Ranking 5 shapes of H₅⁴⁺

Shape I: Sites 1–5 are fixed at (0,0,1), (1,1,0), (2,2,1), (3,3,2) and (4,2,1), in units of 0.9/√3.
Shape II: Sites 1–5 are fixed at (0,0,0), (0,0,2), (1,1,1), (2,2,0) and (2,2,2), in units of 0.9/√3.
Shape III: Sites 1–5 are fixed in the xy plane at (0,0), (0,1), (1,1), (1,2) and (2,1), in units of 0.9.
Shape IV: Sites 1–5 are fixed in the xy plane at (0,0), (0,1), (1,0), (1,1) and (2,1), in units of 0.9.
Shape V: Sites 1–5 are fixed at (0,3,1), (1,0,0), (1,2,0), (2,1,1) and (3,2,2), in units of 0.9/√3.
Each site holds a proton. An electron in ℝ³ has H = −½Δ − Σ Zᵢ/rᵢ in atomic units, Zᵢ being the 5 charges and rᵢ its distances to them. How do I, II, III, IV and V rank by the ground energy E, and by E + U with the nuclear repulsion U?

Bounds are rounded outwards (lower ones down, upper ones up). Differences and the percentage come from the printed bounds.

First, each one's point group, its repulsion, and the upper bound from an atomic orbital exp(−Zᵢrᵢ) on the best site:
I (C₁): U = 4/0.9 + 1/√1.08 + 1/√2.16 + 1/√2.97 + 1/1.8 + 1/√5.13 + 1/√5.4 is in [8.0947, 8.0948]. Site 3 feels the potential 2/0.9 + 1/1.04 + 1/1.47 ≈ 3.86, and gives E ≤ −3.33.
II (D₂h): U = 4/0.9 + 2/√1.08 + 2/√2.16 + 2/1.8 is in [8.8408, 8.8409]. Site 3 feels the potential 4/0.9 ≈ 4.44, and gives E ≤ −3.54.
III (Cs): U = 4/0.9 + 3/√1.62 + 1/1.8 + 2/√4.05 is in [8.3508, 8.3509]. Site 3 feels the potential 3/0.9 + 1/1.27 ≈ 4.12, and gives E ≤ −3.43.
IV (Cs): U = 5/0.9 + 3/√1.62 + 1/1.8 + 1/√4.05 is in [8.9650, 8.9651]. Site 4 feels the potential 3/0.9 + 1/1.27 ≈ 4.12, and gives E ≤ −3.43.
V (C₁): U = 4/0.9 + 1/√1.08 + 2/√2.16 + 2/√2.97 + 1/1.8 is in [8.4835, 8.4836]. Site 4 feels the potential 3/0.9 + 1/1.47 ≈ 4.01, and gives E ≤ −3.37.

By Lieb's monotonicity theorem, E can't fall if none of the 10 distances shrinks.
E(IV) ≤ E(III): sending IV's sites 1–5 to III's 1, 2, 4, 3, 5 stretches R₁₃ from 0.9 to 2.01.

Write E = −k²/2. Relative to −½Δ + k²/2, each k/rᵢ has the eigenvalue 1/n on the nth shell of Sturmians (hydrogen orbitals with exponent k) about its site. Raising these to 1/(N+1) past shell N can only strengthen the attraction, and dropping them only weaken it, so finite matrices enclose E (Birman–Schwinger). The table has these enclosures, and how many of the 10 pairs they order.
N | I | II | III | IV | V | by E | by E+U | time
2 | [−4.25, −3.22] | [−4.50, −3.64] | [−4.35, −3.41] | [−4.54, −3.69] | [−4.40, −3.51] | 0 | 0 | 50 ms
4 | [−4.04, −3.93] | [−4.387, −4.332] | [−4.200, −4.132] | [−4.411, −4.350] | [−4.267, −4.209] | 9 | 8 | 80 ms
6 | [−4.022, −3.998] | [−4.377, −4.362] | [−4.189, −4.171] | [−4.400, −4.384] | [−4.257, −4.240] | 10 | 10 | 0.3 s
9 | [−4.0166, −4.0099] | [−4.3736, −4.3683] | [−4.1845, −4.1787] | [−4.3964, −4.3909] | [−4.2526, −4.2471] | 10 | 10 | 3.0 s

With the best bounds above, the differences in E are II − IV in [0.017, 0.029], V − II in [0.115, 0.127], III − V in [0.062, 0.074] and I − III in [0.162, 0.175]. So IV < II < V < III < I. The widest enclosure is 1.8% of the least difference between IV and I, 0.3743. The single orbitals wrongly put II below IV and III below V. The differences in E + U are III − I in [0.081, 0.095], V − III in [0.058, 0.071], II − V in [0.230, 0.242] and IV − II in [0.096, 0.107]. So I < III < V < II < IV.